Rydberg blockade on a 22-site patch of the honeycomb lattice, at detuning Δ = 1

22 atoms sit on a triangular grid of spacing 1 (dots are empty):
   .   .   .   .   1   .
 .   .   .   .   .   2   3
   .   .   .   4   5   .
 6   .   7   8   .   9   .
  10  11   .  12  13   .
14   .  15  16   .  17   .
   .   .   .  18  19   .
 .   .   .   .   .  20  21
   .   .   .   .  22   .
A radius of 2.3 blockades 75 pairs. No such pair may be doubly excited. In units of half the Rabi frequency, H = −Σ σˣᵢ − Δk on the allowed configurations, where k counts excited atoms and Δ = 1. Bound the lowest energy E₀.

Bounds, including those on Hψ/ψ, ⟨k⟩ and the cliques' levels, are rounded outwards (lower ones down, upper ones up). Widths come from the printed bounds.

Keeping the blockade only inside the cliques {1,2,3,5}, {4,9,13}, {6,10,14}, {7,8,11,12,15,16}, {17,19,20,21}, {18,22} enlarges the space, which can only lower the energy. Each clique is then a superatom whose drive grows as √size, with lowest level −(1 + √(1 + 4×6))/2 = −3, −(1 + √(1 + 4×4))/2 > −2.562, −(1 + √(1 + 4×3))/2 > −2.303 and −(1 + √(1 + 4×2))/2 = −2, so E₀ ≥ −3 − 2×2.562 − 2×2.303 − 2 = −14.73.

Off-diagonal elements are ≤ 0, so E₀ ≥ min Hψ/ψ for any ψ > 0 (Barta). The N(k) configurations with k excitations leave at most F(k) atoms free to be excited. Take ψ = 0.67ᵏ. Then Hψ/ψ (last column) is lowest for an excited set that leaves the most free:
k | N | such a set | its free atoms | F | −k/0.67 − k − 0.67F ≥
0 | 1 | {} | {1…22} | 22 | −14.74
1 | 22 | {1} | {6…22} | 17 | −13.89
2 | 156 | {1,6} | {8,9,12,13,15…22} | 12 | −13.03
3 | 432 | {1,7,14} | {9,13,17…22} | 8 | −12.84
4 | 408 | {1,7,9,14} | {18…22} | 5 | −13.33
5 | 96 | {1,7,9,14,18} | {21} | 1 | −13.14
6 | 2 | {1,7,9,14,18,21} | {} | 0 | −14.96
So this ψ gives E₀ ≥ −14.96. From above, ψ = 0.6ᵏ weights the rows by N×0.36ᵏ ≈ 1, 7.92, 20.2, 20.2, 6.85, 0.580, 0.00435. The unrounded weights give ⟨k⟩ ≥ 2.453, so E₀ ≤ −(1 + 2/0.6)⟨k⟩ ≤ −10.62.

Now let ψ be any function of k. Barta gives E₀ ≥ −13.15 if every ratio r(k) = ψ(k+1)/ψ(k) has F(k)r(k) ≤ 13.15 − k − k/r(k−1). Rounding each down:
  r(0) = 13.15/22 → 0.5977
  r(1) = (13.15 − 1 − 1/0.5977)/17 → 0.6162
  r(2) = (13.15 − 2 − 2/0.6162)/12 → 0.6586
  r(3) = (13.15 − 3 − 3/0.6586)/8 → 0.6993
  r(4) = (13.15 − 4 − 4/0.6993)/5 → 0.6859
  r(5) = (13.15 − 5 − 5/0.6859)/1 → 0.8603
and finally 13.15 − 6 − 6/0.8603 ≈ 0.18 ≥ 0. This is a tridiagonal eigenproblem with squared off-diagonals (k+1)F(k) = 22, 34, 36, 32, 25, 6. Rayleigh's upper bound replaces F(k) by its mean (k+1)N(k+1)/N(k), giving 22, 2²×156/22 ≈ 28.4, 3²×432/156 ≈ 24.9, 4²×408/432 ≈ 15.1, 5²×96/408 ≈ 5.88, 6²×2/96 ≈ 0.750.

Or each excited atom brings its own factor:
atoms | neighbours | factor | true occupation ≈
1, 3, 6, 14, 21, 22 | 1: {2,3,4,5} | 0.8 | 0.23
2, 10, 20 | 2: {1,3,4,5,9} | 0.59 | 0.09
4, 7, 9, 15, 17, 18 | 4: {1,2,5,7,8,9,12,13} | 0.8 | 0.12
5, 11, 19 | 5: {1,2,3,4,8,9,12,13} | 0.28 | 0.03
8, 13, 16 | 8: {4,5,7,9,11,12,13,15,16} | 0.38 | 0.09
12 | 12: {4,5,7,8,9,11,13,15…19} | 0.23 | 0.02
Of the 1117 configurations, none is worse than the first of these three:
  {5,11,19} excited, none free: −3 − 3/0.28 ≥ −13.715
  {3,4,11,19} excited, none free: −4 − 2/0.8 − 2/0.28 ≥ −13.643
  {2,8,10,19} excited, none free: −4 − 2/0.59 − 1/0.38 − 1/0.28 ≥ −13.593
So E₀ ≥ −13.715, against −14.96 with one factor.

Barta's and Rayleigh's bounds, each optimized separately, with parameters counted after symmetry and widths relative to the 5.0582 that driving provably gains below −6:
  ψ(k), from the two tridiagonal eigenvalues (6 parameters): [−13.1465, −10.6921], 49%
  a factor per excited atom (6 parameters): [−13.5382, −10.9035], 52%
  × a function of k (11 parameters): [−12.4887, −10.9402], 31%
  × a factor per free atom (16 parameters): [−11.3496, −11.0488], 5.9%
  × pair factors at distance 2 in the blockade graph (28 parameters, 0.1 s): [−11.2122, −11.0514], 3.2%
  eigenvector (all 1117 configurations): [−11.0583, −11.0582]

Elsewhere ψ(k) gives [−4.41, −4.08] at Δ = −4, [−10.22, −8.53] at Δ = 0, [−16.84, −13.64] at Δ = 2 and [−120.31, −120.03] at Δ = 20. For large Δ the ends approach −6Δ − 6/Δ and −6Δ − 0.750/Δ.